# Selected configuration interaction with a rigorous bound on everything left out: 6 electrons in 5 orbitals of the triplet [N]=C[NH] with its N1–C bond stretched to 1.50 Å

The triplet CH₂N₂ (SMILES [N]=C[NH], with its heavy atoms numbered from the left), with its N1–C bond stretched from 1.27 to 1.50 Å. It lies in the xy plane. Bond lengths in Å: C–H4 1.11. We keep 6 electrons in 5 localized ROHF/cc-pVDZ orbitals of the triplet, and freeze the other 16. Filled in the mean field: 1 = s(N1), 2 = σ(C–H4). Half filled: 3 = pz(N1), 4 = p(N1). Empty: 5 = σ*(C–H4). The exchange integrals (pq|pq) listed below are rounded up, to keep the repulsion positive.

H = Σ h_pq E_pq + ½ Σ (pq|rs) (E_pq E_rs − δ_qr E_ps), where E_pq = a†_p↑ a_q↑ + a†_p↓ a_q↓. It is defined by these rounded integrals, in millihartree, with h_pq = h_qp and (pq|rs) = (qp|rs) = (rs|pq). Any others are zero.
h11 = −3176, h22 = −2463, h33 = −2767, h44 = −2827, h55 = −1551, h12 = 5, h14 = 26, h15 = −17, h24 = 93, h25 = −158, h45 = −79
(11|11) = 751, (11|22) = 239, (11|33) = 621, (11|44) = 642, (11|55) = 240, (22|22) = 703, (22|33) = 270, (22|44) = 278, (22|55) = 637, (33|33) = 640, (33|44) = 595, (33|55) = 268, (44|44) = 681, (44|55) = 276, (55|55) = 631
(12|12) = 2, (13|13) = 106, (14|14) = 112, (15|15) = 4, (23|23) = 1, (24|24) = 10, (25|25) = 152, (34|34) = 33, (35|35) = 1, (45|45) = 9
(11|12) = 2, (11|14) = −1, (11|15) = 18, (11|24) = −35, (11|25) = 29, (11|45) = 45, (22|12) = −6, (22|14) = −12, (22|15) = −11, (22|24) = 40, (22|25) = 22, (22|45) = −20, (33|12) = −2, (33|15) = 9, (33|24) = −32, (33|25) = 39, (33|45) = 35, (44|12) = −2, (44|14) = −1, (44|15) = 9, (44|24) = −38, (44|25) = 35, (44|45) = 43, (55|12) = −5, (55|14) = −7, (55|15) = −9, (55|24) = 36, (55|25) = 5, (55|45) = −22
(12|14) = −7, (12|25) = −5, (14|15) = 14, (14|24) = −1, (14|25) = 2, (14|45) = −1, (15|24) = −1, (15|45) = 2, (23|34) = −3, (24|25) = −10, (24|45) = −6, (25|45) = 16, (34|35) = 3

Proved bounds are rounded outwards, and the gaps between them come from the printed numbers. Means, estimates and other approximate numbers below are rounded one at a time, so a list of them can miss its exact total in the last digit, and one that shows as zero may just be small.

Let E be the lowest energy of 6 electrons with total spin 1. Diagonalizing H among a few configurations gives an upper bound, and second-order perturbation theory estimates what the others add. The aim is to turn that estimate into a lower bound, without using any matrix element between two of the others. Write n1 = E_11, T12 = E_12 + E_21 and so on.

## A cheap bound that depends only on the occupations

Let δn = n − (2, 2, 1, 1, 0), and let X_pq be δn_p for p = q and T_pq for p < q. Let W = ½ Σ (pq|rs) X_pq X_rs, summed over p ≤ q and r ≤ s. Then H − W is a one-electron operator, which is h plus the mean field's Hartree potential, less its Hartree energy and the self-interaction ½ Σ (pr|rq) E_pq:
H − W = −10786.5 − 420.5 δn1 − 465 δn2 − 140.5 δn3 − 133.5 δn4 + 348.5 δn5 − 4.5 T12 − T14 + 13.5 T15 + 29 T24 + 7.5 T25 + 35 T45
Completing the square on each T in W leaves a screened repulsion between the δn alone. Rounded, with its diagonal lowered until an exact Cholesky factorization shows that W − W′ is a sum of squares, it is
W′ = 233.5 δn1² + 246 δn2² + 237.5 δn3² + 218.5 δn4² + 237 δn5² + 400 δn1 δn2 + 418 δn1 δn3 + 401 δn1 δn4 + 394 δn1 δn5 + 393 δn2 δn3 + 423 δn2 δn4 + 459 δn2 δn5 + 399 δn3 δn4 + 388 δn3 δn5 + 419 δn4 δn5
Squaring a_p ± a_q and its adjoint shows that ±T_pq is at most n_p + n_q, at most 4 − n_p − n_q, and so at most 2. Bound each T in H − W by the first of these if the mean field puts fewer than two electrons in p and q, by the second if it puts more, and otherwise by 2. Then H ≥ M, where
M = −10893.5 − 415 δn1 − 431.5 δn2 − 140.5 δn3 − 138.5 δn4 + 313.5 δn5 + W′

From here on, write the occupations in a row, and measure energies from that of the mean-field determinant 22110, which is −10511. M is −382.5 there, so it is a poor bound by itself. But it is positive for most occupations, and only five of the 35 ways to occupy the orbitals with this spin have M ≤ 0:
22110: −382.5, 21210: −1, 21120: −48, 12210: −55, 12120: −55

## Completing the square on the coupling

Let P project on some chosen occupations, with all their spin couplings, and Q on the rest. Take an energy L below the M of all the rest, and let D = Q (M − L) Q and C = Q H P. Then
H − L = (D + C)† D⁻¹ (D + C) + Q (H − M) Q + [P (H − L) P − C† D⁻¹ C].
The first two terms are nonnegative, so E ≥ L whenever the small matrix in brackets is. That matrix is second-order perturbation theory, with M in its denominators in place of the true energies. In each round below, the matrix in brackets was checked to be positive in exact arithmetic, and the upper bound, which is the lowest eigenvalue of PHP rounded up, was checked too. We stop if the two bounds differ by less than 1 millihartree plus 12% of the upper bound's size. Start with P as the occupations just listed.

## Round 1

P has five states. The upper bound is 0.0, and the highest L that works is −19.8. The lowest eigenvector x of the matrix in brackets has its main weights of about 1.00 on 22110.
For the main occupations outside P, the table shows the length v of the part of Hx that has them, the mean energy H̄ of that part, and how much it lowers the energy of x in perturbation theory and in the bound. The table has up to ten of them, those for which its last column is largest.

| occupations | v | H̄ | M | v²/(H̄ − L) | v²/(M − L) |
| --- | --- | --- | --- | --- | --- |
| 22101 | 1.0 | 861 | 106 | 0.0 | 0.0 |
| 21111 | 7.4 | 740 | 386.5 | 0.1 | 0.1 |
| 21102 | 16.0 | 1699 | 894 | 0.1 | 0.3 |
| 20121 | 10.0 | 1542 | 750 | 0.1 | 0.1 |
| 20112 | 152.0 | 1745 | 1203.5 | 13.1 | 18.9 |
| 12111 | 3.7 | 1233 | 422.5 | 0.0 | 0.0 |
| 12102 | 2.0 | 2659 | 973 | 0.0 | 0.0 |
| 11121 | 3.7 | 1293 | 716 | 0.0 | 0.0 |
| 02121 | 14.0 | 1717 | 841 | 0.1 | 0.2 |
| 02112 | 4.0 | 3192 | 1380.5 | 0.0 | 0.0 |

Summed over everything outside P, with unrounded values, the energy of x is lowered by about 13.5 in perturbation theory and by 19.7 in the bound.
In the table, the difference is largest for 20112, so move that into P.

## Round 2

P has six states. The upper bound is −13.1, and the highest L that works is −14.4. The lowest eigenvector x of the matrix in brackets has its main weights of about 0.99 on 22110.

Summed over everything outside P, with unrounded values, the energy of x is lowered by about 0.6 in perturbation theory and by 1.2 in the bound.
The two bounds are now close, so stop here.

## Result

So −10525.4 ≤ E ≤ −10524.1 is proved for this Hamiltonian. The window is 1.3 millihartree wide, against the 13.1 by which the upper bound lies below the mean-field determinant. Diagonalizing in floating point gives E ≈ −10524.7, which isn't part of the proof.

# The same method for 6 electrons in 5 orbitals of the triplet [N]=C[NH] with its N1–C bond stretched to 1.75 Å

The triplet CH₂N₂ (SMILES [N]=C[NH], with its heavy atoms numbered from the left), with its N1–C bond stretched from 1.27 to 1.75 Å. It lies in the xy plane. Bond lengths in Å: C–H4 1.10. We keep 6 electrons in 5 localized ROHF/cc-pVDZ orbitals of the triplet, and freeze the other 16. Filled in the mean field: 1 = s(N1), 2 = σ(C–H4). Half filled: 3 = pz(N1), 4 = p(N1). Empty: 5 = σ*(C–H4). The exchange integrals (pq|pq) listed below are rounded up, to keep the repulsion positive.

H = Σ h_pq E_pq + ½ Σ (pq|rs) (E_pq E_rs − δ_qr E_ps), where E_pq = a†_p↑ a_q↑ + a†_p↓ a_q↓. It is defined by these rounded integrals, in millihartree, with h_pq = h_qp and (pq|rs) = (qp|rs) = (rs|pq). Any others are zero.
h11 = −3219, h22 = −2390, h33 = −2787, h44 = −2808, h55 = −1472, h12 = −7, h14 = 23, h15 = −15, h24 = 51, h25 = −141, h45 = −53
(11|11) = 729, (11|22) = 222, (11|33) = 650, (11|44) = 657, (11|55) = 221, (22|22) = 707, (22|33) = 242, (22|44) = 246, (22|55) = 638, (33|33) = 679, (33|44) = 617, (33|55) = 239, (44|44) = 693, (44|55) = 243, (55|55) = 632
(12|12) = 1, (13|13) = 123, (14|14) = 125, (15|15) = 3, (23|23) = 1, (24|24) = 4, (25|25) = 151, (34|34) = 35, (35|35) = 1, (45|45) = 4
(11|12) = 1, (11|15) = 16, (11|24) = −20, (11|25) = 27, (11|45) = 30, (22|12) = −4, (22|14) = −11, (22|15) = −10, (22|24) = 26, (22|25) = 24, (22|45) = −13, (33|12) = −2, (33|15) = 8, (33|24) = −19, (33|25) = 32, (33|45) = 24, (44|12) = −1, (44|15) = 8, (44|24) = −22, (44|25) = 30, (44|45) = 29, (55|12) = −3, (55|14) = −6, (55|15) = −9, (55|24) = 23, (55|45) = −14
(12|14) = −4, (12|25) = −4, (14|15) = 9, (14|25) = 2, (14|45) = −1, (15|24) = −1, (15|45) = 1, (23|34) = −2, (24|25) = −5, (24|45) = −2, (25|45) = 10, (34|35) = 2

Let E be the lowest energy of 6 electrons with total spin 1.

## A cheap bound that depends only on the occupations

Let δn = n − (2, 2, 1, 1, 0), and let X_pq be δn_p for p = q and T_pq for p < q. Let W = ½ Σ (pq|rs) X_pq X_rs, summed over p ≤ q and r ≤ s. Then H − W is a one-electron operator, which is h plus the mean field's Hartree potential, less its Hartree energy and the self-interaction ½ Σ (pr|rq) E_pq:
H − W = −10855 − 500.5 δn1 − 476 δn2 − 126.5 δn3 − 122.5 δn4 + 332.5 δn5 − 14.5 T12 + 0.5 T14 + 12 T15 + 18 T24 + 12 T25 + 23.5 T45
Completing the square on each T in W leaves a screened repulsion between the δn alone. Rounded, with its diagonal lowered until an exact Cholesky factorization shows that W − W′ is a sum of squares, it is
W′ = 227.5 δn1² + 250.5 δn2² + 250.5 δn3² + 220.5 δn4² + 240 δn5² + 376 δn1 δn2 + 444 δn1 δn3 + 414 δn1 δn4 + 369 δn1 δn5 + 370 δn2 δn3 + 401 δn2 δn4 + 464 δn2 δn5 + 409 δn3 δn4 + 361 δn3 δn5 + 390 δn4 δn5
Squaring a_p ± a_q and its adjoint shows that ±T_pq is at most n_p + n_q, at most 4 − n_p − n_q, and so at most 2. Bound each T in H − W by the first of these if the mean field puts fewer than two electrons in p and q, by the second if it puts more, and otherwise by 2. Then H ≥ M, where
M = −10945 − 485.5 δn1 − 443.5 δn2 − 126.5 δn3 − 127.5 δn4 + 309 δn5 + W′

From here on, write the occupations in a row, and measure energies from that of the mean-field determinant 22110, which is −10572. M is −373 there, so it is a poor bound by itself. But it is positive for most occupations, and only one of the 35 ways to occupy the orbitals with this spin has M ≤ 0:
22110: −373

## Completing the square on the coupling

In each round below, the matrix in brackets was checked to be positive in exact arithmetic, and the upper bound, which is the lowest eigenvalue of PHP rounded up, was checked too. Start with P as the occupations just listed.

## Round 1

P has one state. The upper bound is 0.0, and the highest L that works is −18.5. The lowest eigenvector x of the matrix in brackets has its main weights of about 1.00 on 22110.

| occupations | v | H̄ | M | v²/(H̄ − L) | v²/(M − L) |
| --- | --- | --- | --- | --- | --- |
| 22101 | 1.0 | 879 | 134 | 0.0 | 0.0 |
| 21111 | 2.4 | 719 | 406 | 0.0 | 0.0 |
| 21102 | 10.0 | 1715 | 940 | 0.1 | 0.1 |
| 20121 | 5.0 | 1594 | 818 | 0.0 | 0.0 |
| 20112 | 151.0 | 1741 | 1238 | 13.0 | 18.1 |
| 12120 | 1.0 | 387 | 19 | 0.0 | 0.0 |
| 12111 | 2.4 | 1368 | 520 | 0.0 | 0.0 |
| 11121 | 3.7 | 1354 | 794 | 0.0 | 0.0 |
| 02121 | 9.0 | 1820 | 974 | 0.0 | 0.1 |
| 02112 | 3.0 | 3354 | 1610 | 0.0 | 0.0 |

Summed over everything outside P, with unrounded values, the energy of x is lowered by about 13.1 in perturbation theory and by 18.4 in the bound.
In the table, the difference is largest for 20112, so move that into P.

## Round 2

P has two states. The upper bound is −12.9, and the highest L that works is −13.5. The lowest eigenvector x of the matrix in brackets has its main weights of about 0.99 on 22110.

Summed over everything outside P, with unrounded values, the energy of x is lowered by about 0.2 in perturbation theory and by 0.5 in the bound.
The two bounds are now close, so stop here.

## Result

So −10585.5 ≤ E ≤ −10584.9 is proved for this Hamiltonian. The window is 0.6 millihartree wide, against the 12.9 by which the upper bound lies below the mean-field determinant. Diagonalizing in floating point gives E ≈ −10585.2, which isn't part of the proof.

# The same method for 6 electrons in 5 orbitals of the triplet [N]=C[NH] with its N1–C bond stretched to 3.10 Å

The triplet CH₂N₂ (SMILES [N]=C[NH], with its heavy atoms numbered from the left), with its N1–C bond stretched from 1.27 to 3.10 Å. It lies in the xy plane. Bond lengths in Å: C–H4 1.10. We keep 6 electrons in 5 localized ROHF/cc-pVDZ orbitals of the triplet, and freeze the other 16. Filled in the mean field: 1 = s(N1), 2 = σ(C–H4). Half filled: 3 = pz(N1), 4 = p(N1). Empty: 5 = σ*(C–H4). The exchange integrals (pq|pq) listed below are rounded up, to keep the repulsion positive.

H = Σ h_pq E_pq + ½ Σ (pq|rs) (E_pq E_rs − δ_qr E_ps), where E_pq = a†_p↑ a_q↑ + a†_p↓ a_q↓. It is defined by these rounded integrals, in units of 5 millihartree, with h_pq = h_qp and (pq|rs) = (qp|rs) = (rs|pq). Any others are zero.
h11 = −628, h22 = −421, h33 = −532, h44 = −532, h55 = −238, h12 = −1, h14 = 1, h15 = −1, h25 = −16, h45 = −1
(11|11) = 138, (11|22) = 32, (11|33) = 134, (11|44) = 134, (11|55) = 31, (22|22) = 137, (22|33) = 32, (22|44) = 32, (22|55) = 124, (33|33) = 142, (33|44) = 127, (33|55) = 31, (44|44) = 142, (44|55) = 31, (55|55) = 125
(13|13) = 28, (14|14) = 28, (15|15) = 1, (25|25) = 28, (34|34) = 8, (45|45) = 1
(11|15) = 1, (11|25) = 2, (11|45) = 1, (22|14) = −1, (22|15) = −1, (22|25) = 9, (33|15) = 1, (33|25) = 2, (33|45) = 1, (44|15) = 1, (44|25) = 2, (44|45) = 1, (55|14) = −1, (55|15) = −1, (55|25) = −1

Let E be the lowest energy of 6 electrons with total spin 1.

## A cheap bound that depends only on the occupations

Let δn = n − (2, 2, 1, 1, 0), and let X_pq be δn_p for p = q and T_pq for p < q. Let W = ½ Σ (pq|rs) X_pq X_rs, summed over p ≤ q and r ≤ s. Then H − W is a one-electron operator, which is h plus the mean field's Hartree potential, less its Hartree energy and the self-interaction ½ Σ (pr|rq) E_pq:
H − W = −2089.5 − 117.5 δn1 − 101.5 δn2 − 20 δn3 − 20.5 δn4 + 56.5 δn5 − T12 − T14 + T15 + 6 T25 + 2.5 T45
Completing the square on each T in W leaves a screened repulsion between the δn alone. Rounded, with its diagonal lowered until an exact Cholesky factorization shows that W − W′ is a sum of squares, it is
W′ = 67.5 δn1² + 66 δn2² + 69.5 δn3² + 69.5 δn4² + 61.5 δn5² + 32 δn1 δn2 + 132 δn1 δn3 + 132 δn1 δn4 + 32 δn1 δn5 + 32 δn2 δn3 + 32 δn2 δn4 + 123 δn2 δn5 + 125 δn3 δn4 + 32 δn3 δn5 + 32 δn4 δn5
Squaring a_p ± a_q and its adjoint shows that ±T_pq is at most n_p + n_q, at most 4 − n_p − n_q, and so at most 2. Bound each T in H − W by the first of these if the mean field puts fewer than two electrons in p and q, by the second if it puts more, and otherwise by 2. Then H ≥ M, where
M = −2107 − 115.5 δn1 − 100.5 δn2 − 20 δn3 − 22 δn4 + 54 δn5 + W′

From here on, write the occupations in a row, and measure energies from that of the mean-field determinant 22110, which is −2032. M is −75 there, so it is a poor bound by itself. But it is positive for most occupations, and only one of the 35 ways to occupy the orbitals with this spin has M ≤ 0:
22110: −75

## Completing the square on the coupling

In each round below, the matrix in brackets was checked to be positive in exact arithmetic, and the upper bound, which is the lowest eigenvalue of PHP rounded up, was checked too. Start with P as the occupations just listed.

## Round 1

P has one state. The upper bound is 0.00, and the highest L that works is −3.18. The lowest eigenvector x of the matrix in brackets has its main weights of about 1.00 on 22110.

| occupations | v | H̄ | M | v²/(H̄ − L) | v²/(M − L) |
| --- | --- | --- | --- | --- | --- |
| 22101 | 2.00 | 183.0 | 100 | 0.02 | 0.04 |
| 21111 | 1.41 | 192.5 | 84 | 0.01 | 0.02 |
| 20112 | 28.00 | 343.0 | 252 | 2.26 | 3.07 |
| 12120 | 1.00 | 93.0 | 23.5 | 0.01 | 0.04 |
| 02112 | 1.00 | 722.0 | 652 | 0.00 | 0.00 |

Summed over everything outside P, with unrounded values, the energy of x is lowered by about 2.31 in perturbation theory and by 3.17 in the bound.
In the table, the difference is largest for 20112, so move that into P.

## Round 2

P has two states. The upper bound is −2.27, and the highest L that works is −2.42. The lowest eigenvector x of the matrix in brackets has its main weights of about 0.99 on 22110.

Summed over everything outside P, with unrounded values, the energy of x is lowered by about 0.06 in perturbation theory and by 0.15 in the bound.
The two bounds are now close, so stop here.

## Result

So −2034.42 ≤ E ≤ −2034.27 is proved for this Hamiltonian. The window is 0.15 wide (about 0.75 millihartree), against the 2.27 by which the upper bound lies below the mean-field determinant. Diagonalizing in floating point gives E ≈ −2034.34, which isn't part of the proof.